An infinite flat honeycomb sheet of BAs, with a cell of 6.4 bohr and model ions

The sheet has two axes of 6.4 bohr at 120°, and each cell holds B at (1/3, 2/3, 0) and As at (2/3, 1/3, 0), given as two fractions of those axes and a height z in bohr. The atoms are clamped model ions, with Z = 3, r_c = 0.9 for B, and Z = 5, r_c = 0.9 for As. They repel as point charges, and attract an electron by −Z[erf(2r/r_c + 2) + erf(2r/r_c − 2)]/2r. Electrons, N = 8 per cell, move in all of three-dimensional space with kinetic energy p²/2 and repulsion 1/r (atomic units). Bound the ground-state energy per cell, e, in the limit of large periodic supercells.

Bounds are rounded outwards (lower ones down, upper ones up). Gaps and percentages come from the printed numbers.

From below. Replace the repulsion by erf(r/s)/r with s = 1.6, which is smaller and has a positive Fourier transform. Its energy then lies above its tangent at any reference charge (Onsager). Neutralize each ion by Gaussian clouds ∝ exp(−r²/w²), with the charges B 1.7 (w = 1.8) + 1.3 (w = 2.3); As 5 (w = 1.8). The electrons become independent, and a cloud of charge q adds q erf(r/√(w² + s²))/r to its ion's potential, which makes it short-ranged:

r | 0.5 | 1 | 2 | 3 | 4
B | 0.68 | −0.61 | −0.41 | −0.10 | −0.022
As | 1.3 | −0.90 | −0.60 | −0.13 | −0.024

The constants per cell are −N/(s√π) = −2.821 for the electrons' self-energy, −6.245 for the clouds', and 1.247 from the leftover repulsions Σqq′ erfc(d/√(w² + w′² + s²))/d between sites at distance d. They come from these pairs, at unrounded d:

pair | d | number per cell | energy
B–As | 3.695 | 3 | 1.183
B–B | 6.400 | 3 | 0.027
As–As | 6.400 | 3 | 0.031
B–As | 7.390 | 3 | 0.006
others | – | – | 0.0002

Neumann walls can only lower the levels, so cut space at a centred slab of thickness 11. Outside it the potential exceeds −0.0029, so nothing there lies below the Fermi level, −0.0887. Each screened ion's potential is negative from the walls on, so adding its mirror images lowers the potential inside and makes it periodic. Those bands are certified with 1039 cosine and plane waves, where a Schur complement for the others costs 0.0021, and on 121 k-points, where concavity in k costs 0.014. With both allowances they sum to at least −2.592, and the occupied ones, with all but the farthest waves' part of that complement, are:

band | parity | near k = 0 | sampled range | electrons | energy
1 | even in z | −0.647 | −0.647 to −0.535 | 2 | −1.167
2 | even in z | −0.132 | −0.422 to −0.132 | 2 | −0.694
3 | even in z | −0.132 | −0.298 to −0.132 | 2 | −0.435
4 | odd in z | −0.208 | −0.208 to −0.089 | 2 | −0.282
The energies total −2.578. Concavity, the farthest waves and rounding take off another 0.014.

From above. Take Bloch orbitals that vanish on the walls (954 waves, periodic parts frozen around each of 36 k-points). Confining the electric field to the slab can only raise its energy (Thomson), which bounds the electrostatics by an Ewald sum over mirror images, whose cores only repel. The freezing damps exchange at separation r by no more than a factor 1 − (r/18)², and what lies beyond is negative and dropped.

trial state | kinetic | ions and Hartree ≤ | exchange ≤ | e ≤ | time
unpolarized | 3.500 | −9.439 | −2.256 | −8.19 | 9 s

The lower bound depends on the clouds as follows, each with its own s. The sums list the three constants in the order above, and gaps are relative to the trial state's exchange energy.

clouds | s | constants + bands | e ≥ | gap to −8.19, over 2.256 | time
points (w = 0) | 2.3 | −1.962 − 8.340 + 0.283 − 1.682 | −11.71 | 156% | 2 s
B 3 (w = 2); As 5 (w = 1.8) | 1.6 | −2.821 − 6.254 + 1.216 − 2.553 | −10.42 | 99% | 2 s
B 1.7 (w = 1.8) + 1.3 (w = 2.3); As 5 (w = 1.8) | 1.6 | −2.821 − 6.245 + 1.247 − 2.592 | −10.42 | 99% | 2 s

At fixed clouds, s trades two losses, measured here in the best trial state: the dropped repulsion erfc(r/s)/r, mirror images included, and the energy of the density's fluctuations about its mean.

s | dropped repulsion | fluctuations | constants + bands | e ≥
0.72 | 0.192 | 4.18 | −6.269 − 7.063 + 0.788 − 0.605 | −13.15
1.1 | 0.459 | 2.19 | −4.103 − 6.751 + 0.939 − 1.112 | −11.03
1.6 | 0.994 | 1.14 | −2.821 − 6.245 + 1.247 − 2.592 | −10.42
2 | 1.56 | 0.750 | −2.257 − 5.815 + 1.590 − 4.166 | −10.65
2.4 | 2.24 | 0.525 | −1.881 − 5.393 + 2.021 − 5.938 | −11.20

The walls can also be moved in. The spreads are the electrons' uncertified rms z.

slab | potential outside ≥ | e ≥ (Neumann) | spread | e ≤ (Dirichlet) | spread
7 | −0.11 | −10.54 | 1.38 | −8.00 | 1.22
9 | −0.020 | −10.44 | 1.38 | −8.16 | 1.33
11 | −0.0029 | −10.42 | 1.37 | −8.19 | 1.38

So −10.42 ≤ e ≤ −8.19, a gap of 0.279 per electron. Per cell it is 99% of the trial exchange energy and 27% of the upper bound's size. Narrowing the slab to 7 costs 0.12 below and 0.19 above. At s = 1.6 the two losses make up 44.6% and 51.1% of the gap, and the band sum's allowances 0.7%, which leaves 3.6% for the rest.